Local energies for the spin-1/2 XXZ model on a graph of five sites and five bonds

The bonds ⟨ij⟩ are 1–2, 1–3, 2–4, 3–4, 4–5. H = Σ J [SᵢˣSⱼˣ + SᵢʸSⱼʸ + Δ SᵢᶻSⱼᶻ], in the sector whose total Sᶻ is N below its maximum. Enclose the lowest eigenvalue E₀ for
  (a) N = 2; J = 4; Δ = 4
  (b) N = 2; J = 4 on 2–4, 3–4 and 8 elsewhere; Δ = 3

Bounds are rounded outwards (lower ones down, upper ones up). Percentages come from the rounded numbers as printed.

(a) Turn sites 1 and 4 by π about z, which reverses the sign of the transverse terms (Marshall). No off-diagonal element is positive, so by Perron–Frobenius some ground state is nonnegative and has every symmetry. Up to the site permutation (2 3), the amplitudes (with their weights) are ψ₁ on ↓↓↑↑↑ (2), ψ₂ on ↓↑↑↓↑ (1), ψ₃ on ↓↑↑↑↓ (1), ψ₄ on ↑↓↓↑↑ (1), ψ₅ on ↑↓↑↓↑ (2), ψ₆ on ↑↓↑↑↓ (2), ψ₇ on ↑↑↑↓↓ (1). The weight w counts the configurations that share an amplitude. H is symmetric for the squared norm Σ wψ², and ⟨H⟩ = Σ wψ(Hψ)/Σ wψ². On the amplitudes, H acts as
  (Hψ)₁ = 4ψ₁ − 2ψ₂ − 2ψ₄
  (Hψ)₂ = −4ψ₁ − 20ψ₂ − 2ψ₃ − 4ψ₅
  (Hψ)₃ = −2ψ₂ − 4ψ₃ − 4ψ₆
  (Hψ)₄ = −4ψ₁ − 12ψ₄ − 4ψ₅
  (Hψ)₅ = −2ψ₂ − 2ψ₄ − 4ψ₅ − 2ψ₆
  (Hψ)₆ = −2ψ₃ − 2ψ₅ − 4ψ₆ − 2ψ₇
  (Hψ)₇ = −4ψ₆ + 4ψ₇
The row sums are 0, −30, −10, −20, −10, −10, 0, so E₀ ≥ −30 (Gershgorin).

For any positive ψ, the lowest level is a weighted average of the entry-by-entry ratios Hψ/ψ, as the overlap of ψ with that nonnegative ground state shows. So the least ratio is a lower bound (Barta), while ⟨H⟩ is an upper bound. ψ = (1, 6, 1, 1, 1, 1, 1) gives Hψ = (−10, −130, −20, −20, −20, −10, 0), with ratios of about −10, −21.67, −20, −20, −20, −10, 0. The least gives E₀ ≥ −65/3 ≥ −21.6667, and ⟨H⟩ = (−20 − 780 − 20 − 20 − 40 − 20)/(2 + 36 + 1 + 1 + 2 + 2 + 1) = −20.

ψ = (2, 20, 3, 3, 3, 1, 1) gives Hψ = (−38, −426, −56, −56, −60, −18, 0), with ratios of about −19, −21.3, −18.67, −18.67, −20, −18, 0. The least gives E₀ ≥ −213/10 = −21.3, and ⟨H⟩ = (−152 − 8520 − 168 − 168 − 360 − 36)/(8 + 400 + 9 + 9 + 18 + 2 + 1) = −9404/447 ≤ −21.0380.

ψ = (8, 90, 12, 9, 12, 3, 1) gives Hψ = (−166, −1904, −240, −188, −252, −62, −8), with ratios of about −20.75, −21.16, −20, −20.89, −21, −20.67, −8. The least gives E₀ ≥ −952/45 ≥ −21.1556, and ⟨H⟩ = (−2656 − 171360 − 2880 − 1692 − 6048 − 372 − 8)/(128 + 8100 + 144 + 81 + 288 + 18 + 1) = −7709/365 ≤ −21.1205.

Hence −21.1556 ≤ E₀ ≤ −21.1205, a gap of 3.1% of the trial energy's depth below the best unsymmetrized configuration (at −20). Numerically (uncertified) E₀ ≈ −21.1230, so the lower bound has 93% of the slack.

(b) Now
  (Hψ)₁ = 6ψ₁ − 2ψ₂ − 4ψ₄
  (Hψ)₂ = −4ψ₁ − 24ψ₂ − 4ψ₃ − 8ψ₅
  (Hψ)₃ = −4ψ₂ − 12ψ₃ − 8ψ₆
  (Hψ)₄ = −8ψ₁ − 12ψ₄ − 4ψ₅
  (Hψ)₅ = −4ψ₂ − 2ψ₄ − 6ψ₅ − 4ψ₆
  (Hψ)₆ = −4ψ₃ − 4ψ₅ − 6ψ₆ − 2ψ₇
  (Hψ)₇ = −4ψ₆ + 12ψ₇
The row sums are 0, −40, −24, −24, −16, −16, 8, so E₀ ≥ −40.

ψ = (1, 6, 2, 1, 2, 1, 1) gives Hψ = (−10, −172, −56, −28, −42, −24, 8), with ratios of about −10, −28.67, −28, −28, −21, −24, 8. The least gives E₀ ≥ −86/3 ≥ −28.6667, and ⟨H⟩ = (−20 − 1032 − 112 − 28 − 168 − 48 + 8)/(2 + 36 + 4 + 1 + 8 + 2 + 1) = −700/27 ≤ −25.9259.

ψ = (2, 18, 6, 3, 4, 2, 1) gives Hψ = (−36, −496, −160, −68, −110, −54, 4), with ratios of about −18, −27.56, −26.67, −22.67, −27.5, −27, 4. The least gives E₀ ≥ −248/9 ≥ −27.5556, and ⟨H⟩ = (−144 − 8928 − 960 − 204 − 880 − 216 + 4)/(8 + 324 + 36 + 9 + 32 + 8 + 1) = −5664/209 ≤ −27.1004.

ψ = (6, 78, 25, 8, 17, 8, 1) gives Hψ = (−152, −2132, −676, −212, −462, −218, −20), with ratios of about −25.33, −27.33, −27.04, −26.5, −27.18, −27.25, −20. The least gives E₀ ≥ −82/3 ≥ −27.3334, and ⟨H⟩ = (−1824 − 166296 − 16900 − 1696 − 15708 − 3488 − 20)/(72 + 6084 + 625 + 64 + 578 + 128 + 1) ≤ −27.2685.

Hence −27.3334 ≤ E₀ ≤ −27.2685, a gap of 2.0% of the trial energy's depth below the best unsymmetrized configuration (at −24). Numerically E₀ ≈ −27.2710, so the lower bound has 96% of the slack.